A donor with mass ratio 2 in a magnetic field of 1.5, odd in z: a moment bootstrap for the energy, and which identities to add

An electron moves at distance r from a charge 1 fixed at the origin, and at distance ρ from the z axis. Its mass is 2 along z and 1 across, so throughout, the z terms of ∇² and of products of gradients are divided by 2. A magnetic field of strength 1.5 is parallel to z. In the symmetric gauge, and with spin left out, it adds 1.5²/8 times the squared distance from the axis. E is the lowest level with angular momentum 0 about the z axis that is odd in z. In the crystal's effective atomic units
  H = −∇²/2 + V, with V = 9ρ²/32 − 1/r.
A large variational calculation gives E ≈ 0.338871 (computed), and the continuum for this symmetry starts at 0.75. The task is to prove a lower bound without a basis set.

The configurations are 0 ≤ ρ ≤ r. The lowest state is unique and has no nodes beyond those that its symmetry forces, so it is χ times a function of r and ρ, where χ = z. As ∇²χ = 0, ∇²(χf) = χΔf, where Δf = ∇²f + 2∇χ·∇f/χ. Then
  |∇r|² = 1/2 + ρ²/(2r²), |∇ρ|² = 1, ∇r·∇ρ = ρ/r, Δr = 3/r − ρ²/(2r³), Δρ = 1/ρ.

Let ψ be the lowest state, ⟨X⟩ the mean of X with weight |ψ|², and g = ∇ ln(ψ/χ). For any function f, ⟨f(H − E)⟩ = 0, which after integrating by parts reads
  ⟨f|g|²/2 + f(V − E) − Δf/4⟩ = 0.
For any vector field Y, integrating by parts gives
  ⟨Y·g + div Y/2⟩ = 0,
where div includes the weight |χ|², so that div(h∇v) = ∇h·∇v + hΔv. Here Y and ∇f must stay bounded near the charges, have no jumps, and grow at most like a power, so that no boundary term is left. The bootstrap keeps a few of these identities, forgets that they come from a wave function, and allows any probability distribution of the configuration and of g that satisfies them. The bound is the lowest energy of any allowed distribution. An identity that this distribution already satisfies can't improve it alone. One that it violates may not either, if other distributions tie with it. To prove a bound, add the identities with multipliers, so that f and Y become sums, and κ multiplies the virial theorem, ⟨|g|²/2 − V′/2⟩ = 0, where V′ is the derivative of V with respect to a dilation, which multiplies each term by its degree in length. Completing the square in g gives
  ⟨f(V − E) − κV′/2 − Δf/4 + div Y/2 − |Y|²/(2(f + κ))⟩ ≤ 0, provided that f ≥ 0 and f + κ ≥ 0.
So if the function in these brackets is nowhere negative with E₀ in place of E, then (E − E₀)⟨f⟩ ≥ 0, and E ≥ E₀. “Proved” means that this was verified rigorously for all configurations by Bernstein subdivision. Proved bounds are rounded down, and the gaps and their percentages come from the bounds and E as printed. Limits are for ε → 0⁺, and a vanishing probability can still add to a mean that is large there. The distributions are rounded, so they meet even the kept identities only to within about 3% of their terms.

Each round scans a list of 17 simple identities for single additions, taking each f with its matching Y. It also looks for groups, by adding all the identities up to some degree and, if they gain, dropping the least useful in turn. It sets aside additions that gain too little, are numerically doubtful, or would bring more than 6 new identities or 17 in all. Of the rest it keeps the one with the largest estimate of ln(old gap/new gap)/(n + 1), even if another has a better bound. Here n is the number of identities added, and the gap is to the computed E. Any other additions shown are picked afterwards, and only if their bounds are worse and don't nearly tie. The tests on the distributions also come afterwards, and play no part in the choice.

Start with (1) and (2):
  (1) f = 1: ⟨|g|²⟩/2 + 9⟨ρ²⟩/32 − ⟨1/r⟩ − E = 0.
  (2) Y = ∇r: ⟨∇r·g⟩ + 3⟨1/r⟩/2 − ⟨ρ²/r³⟩/4 = 0.
With f = 1 and Y = 0.84∇r, E ≥ −0.19 is proved, which leaves a gap of 0.53 to the computed E.
The allowed distribution with the lowest energy is about this one (computed), which no wave function has:
  probability 0.82 at r = 1/ε, ρ = 0 (far away, along the axis), with g = −0.84∇r
  probability 0.18 at r = 0.46, ρ = 0.46 (perpendicular to the axis), with g = −0.84∇r

Round 1. Some of the candidate identities, tested on this distribution with E = −0.19:
  (3) f = ρ²: ⟨ρ²|g|²⟩/2 − 1 − ⟨ρ²/r⟩ + 9⟨ρ⁴⟩/32 − E⟨ρ²⟩ = 0.
    Here the left side is 0.01 − 1.00 − 0.08 + 0.002 + 0.007 ≈ −1.06.
  (4) Y = ρ²∇r: ⟨ρ²∇r·g⟩ + 5⟨ρ²/r⟩/2 − ⟨ρ⁴/r³⟩/4 = 0.
    Here the left side is −0.032 + 0.207 − 0.021 ≈ 0.154.
  (5) f = r²: ⟨r²|g|²⟩/2 − 7/4 − ⟨r⟩ + 9⟨r²ρ²⟩/32 − E⟨r²⟩ = 0.
    Here the left side tends to +∞.
  (6) Y = r²∇r: ⟨r²∇r·g⟩ + 2⟨r⟩ + ⟨ρ²/r⟩/4 = 0.
    Here the left side tends to −∞.
  (7) Y = ρ∇ρ: ⟨ρ∇ρ·g⟩ + 1 = 0.
    Here the left side is −0.07 + 1.00 ≈ 0.93.
  (8) The virial theorem, from ⟨[H, G]⟩ = 0 for the generator G of dilations: ⟨|g|²⟩/2 − ⟨1/r⟩/2 − 9⟨ρ²⟩/32 = 0.
    Here the left side is 0.208 − 0.196 − 0.011 ≈ 0.001.
  (9) f = r: ⟨r|g|²⟩/2 − 3⟨1/r⟩/4 + ⟨ρ²/r³⟩/8 − 1 + 9⟨rρ²⟩/32 − E⟨r⟩ = 0.
    Here the left side tends to +∞.
  (10) Y = r∇r: ⟨r∇r·g⟩ + 7/4 = 0.
    Here the left side tends to −∞.
Adding identities to those kept so far would give (computed):
  (3) and (4): E ≥ −0.17
  (5) and (6): E ≥ −0.12
  (7): E ≥ 0.00
  (8): no gain (meaning under about 1% of what is left to gain)
  (9) and (10): E ≥ −0.12
Keep (7). With f = 1 and Y = 0.98∇r + 0.24ρ∇ρ, E ≥ −0.01 is proved, which leaves a gap of 0.35.
The allowed distribution with the lowest energy is about this one (computed), which no wave function has:
  probability 0.85 at r = 0.96, ρ = 0.96 (perpendicular to the axis), with g = −0.98∇r − 0.23∇ρ
  probability 0.15 at r = 1/ε, ρ = 0 (far away, along the axis), with g = −0.98∇r

Round 2. Some of the candidate identities, tested on this distribution with E = −0.01:
  (9) as above.
    Here the left side tends to +∞.
  (10) as above.
    Here the left side tends to −∞.
  (3) as above.
    Here the left side is 0.57 − 1.00 − 0.82 + 0.20 + 0.008 ≈ −1.04.
  (4) as above.
    Here the left side is −0.95 + 2.04 − 0.20 ≈ 0.89.
  (8) as above.
    Here the left side is 0.658 − 0.443 − 0.220 ≈ −0.005.
Adding identities to those kept so far would give (computed):
  (9) and (10): no gain
  (3) and (4): E ≥ 0.13
  (8): no gain
Keep (3) and (4). Leaving one of them out would give, for example (computed):
  (3) alone: no gain
With f = 1 + 0.1ρ² and Y = (0.824 + 0.3ρ²)∇r + 0.4ρ∇ρ, E ≥ 0.12 is proved, which leaves a gap of 0.22.
The allowed distribution with the lowest energy is about this one (computed), which no wave function has:
  probability 0.4 at r = 1/ε, ρ = 0 (far away, along the axis), with g = −0.824∇r
  probability 0.32 at r = 1.56, ρ = 1.56 (perpendicular to the axis), with g = −1.25∇r − 0.502∇ρ
  probability 0.28 at r = 0.46, ρ = 0.46 (perpendicular to the axis), with g = −0.869∇r − 0.18∇ρ

Round 3. Some of the candidate identities, tested on this distribution with E = 0.12:
  (9) as above.
    Here the left side tends to +∞.
  (10) as above.
    Here the left side tends to −∞.
  (8) as above.
    Here the left side is 0.713 − 0.407 − 0.236 ≈ 0.070.
  (11) Y = rρ∇ρ: ⟨rρ∇ρ·g⟩ + ⟨r⟩ + ⟨ρ²/r⟩/2 = 0.
    Here the left side tends to +∞.
  (12) f = r³: ⟨r³|g|²⟩/2 − 3⟨r⟩ − 3⟨ρ²/r⟩/8 − ⟨r²⟩ + 9⟨r³ρ²⟩/32 − E⟨r³⟩ = 0.
    Here the left side tends to +∞.
  (13) Y = r³∇r: ⟨r³∇r·g⟩ + 9⟨r²⟩/4 + ⟨ρ²⟩/2 = 0.
    Here the left side tends to −∞.
  (5) as above.
    Here the left side tends to +∞.
  (6) as above.
    Here the left side tends to −∞.
Adding identities to those kept so far would give (computed):
  (8), (9), (10) and (11): E ≥ 0.325
  (9) and (10): no gain
  (12) and (13): no gain
  (5) and (6): no gain
  (8): E ≥ 0.132
Keep (8), (9), (10) and (11). Leaving one of them out would give, for example (computed):
  (8), (9) and (10) alone: E ≥ 0.132
  (9), (10) and (11) alone: E ≥ 0.299
With f = 1 + 4.13r + 0.002ρ², Y = (4 + 4.8r − 0.01ρ²)∇r + (3rρ − 3.6ρ)∇ρ and κ = 2, E ≥ 0.3244 is proved, which leaves a gap of 0.014.
One more round was tried, but did not end in a better proved bound.

With 9 identities, the gap is 2.7% of the first one, and 3.5% of the binding energy.